Electron capture from hydrogen (n = 1) into Ar¹⁷⁺ (n = 10)

An electron in ℝ³ has H = −½Δ − 18/r_A − 1/r_B in atomic units, with A and B fixed R apart. In ξ = (r_A+r_B)/R and η = (r_B−r_A)/R, the level 10mσ of ArH¹⁸⁺ has axial angular momentum m = 0, no node in ξ and 9 nodes in η, and 11nσ has one more in η (the names are those of the united atom). How close do their energies E come for 11 ≤ R ≤ 18?

Bounds are rounded outwards (lower ones down, upper ones up). Percentages and the tables' bounds on the gap come from the printed numbers.

A's n = 10 parabolic state with n₁ = 0, n₂ = 9 has E ≈ −81/50 − 1/R − 15/(2R²) − 1075/(18R³), and B's n = 1 state with n₂ = 0 has E ≈ −1/2 − 18/R. To order 1/R these uncertified curves meet at 17/(28/25) = 15.2, and with all their terms at 14.5. Their combinations have 9 + 0 = 9 or 10 nodes in η.

With E = −2p²/R², 2r_Ar_B(H−E) is the sum of X = −∂(ξ²−1)∂ + p²(ξ²−1) − 19Rξ on ξ > 1 and Y = −∂(1−η²)∂ + p²(1−η²) − 17Rη on |η| < 1. Both levels use X's lowest eigenvalue α, with Y's tenth or eleventh β. Those never coincide, so 10mσ and 11nσ can't cross. As α + β grows with p and vanishes at a level, the level is above a trial energy exactly when α + β > 0 there. On Laguerre and Legendre series, X and Y are diagonal plus a sum of squares. Dropping the squares beyond a cut gives exact floors under α and β, and zeroing the coefficients beyond it gives ceilings.
At R = 14.6 and p = 13.7, 10mσ has α ≤ −261 and β ≤ 260, so α + β ≤ −1, and 11nσ has α ≥ −261.4 and β ≥ 262.4, so α + β ≥ 1. In Y, 187.7(1−η²) − 248.2η crests at η = −0.66 with the value 269.8, 10.1 above 10mσ's β ≈ 259.7, so the electron has to tunnel from B to A.

At 14.6, cuts at N Laguerre and L Legendre terms give:
N | L | 10mσ | 11nσ | apart by at least | time
2 | 16 | [−8.94, −1.62] | [−5.52, −1.36] | overlap | 10 ms
3 | 18 | [−4.29, −1.74] | [−3.14, −1.52] | overlap | 10 ms
3 | 20 | [−2.63, −1.75] | [−2.11, −1.63] | overlap | 10 ms
3 | 23 | [−1.829, −1.772] | [−1.756, −1.721] | 0.016 | 10 ms
3 | 26 | [−1.791, −1.783] | [−1.744, −1.732] | 0.039 | 10 ms
4 | 29 | [−1.7844, −1.7843] | [−1.7329, −1.7327] | 0.0514 | 10 ms

From 11 to 18 the two trade places. The last column has each one's probability (uncertified) of being on B's side of the crest in Y's potential.
R | 10mσ | 11nσ | gap ≤ | on B
11 | [−2.12, −2.11] | [−1.79, −1.78] | 0.34 | 0.56, 0.19
13 | [−1.92, −1.91] | [−1.78, −1.77] | 0.15 | 0.74, 0.22
14 | [−1.826, −1.825] | [−1.758, −1.757] | 0.069 | 0.57, 0.37
14.6 | [−1.78431, −1.78430] | [−1.73278, −1.73277] | 0.0516 | 0.27, 0.67
15.2 | [−1.762, −1.761] | [−1.695, −1.694] | 0.068 | 0.06, 0.87
17 | [−1.73, −1.72] | [−1.58, −1.57] | 0.16 | <0.01, 0.94
18 | [−1.72, −1.71] | [−1.51, −1.50] | 0.22 | <0.01, 0.93

A table says nothing between its rows, but the product RE falls as R grows, by the virial theorem. So on a stretch [x, y] the gap is at least (y × 11nσ's floor at y − x × 10mσ's ceiling at x)/y. For instance,
on [16.4, 18], (16.4×1.73 − 18×1.51)/18 ≥ 0.0662;
on [15.55, 16.4], (15.55×1.752 − 16.4×1.611)/16.4 ≥ 0.0501;
on [15.09, 15.55], (15.09×1.764 − 15.55×1.67)/15.55 ≥ 0.0418;
on [14.8, 15.09], (14.8×1.774 − 15.09×1.703)/15.09 ≥ 0.0369;
on [14.56, 14.8], (14.56×1.786 − 14.8×1.722)/14.8 ≥ 0.0350;
on [14.31, 14.56], (14.31×1.801 − 14.56×1.735)/14.56 ≥ 0.0350;
on [11.8, 13.3], (11.8×2.042 − 13.3×1.774)/13.3 ≥ 0.0376;
on [11, 11.8], (11×2.11 − 11.8×1.79)/11.8 ≥ 0.176.
10 stretches prove a gap of at least 0.0300, 21 stretches (0.4 s) prove 0.0470, and 42 stretches (0.8 s) prove 0.0505. So the least gap is in [0.0505, 0.0516], which fixes it to 2.2%; its top end is 10% of hydrogen's n = 1 binding energy.

The slopes of the two series differ by 17/R² − 15/R³ − 179/R⁴ = 0.0710 at R = 14.6. With that, Landau–Zener theory (no bound) gives even odds of capture in one passage at the radial speed π(0.0516)²/(2 ln 2 × 0.0710) = 0.085.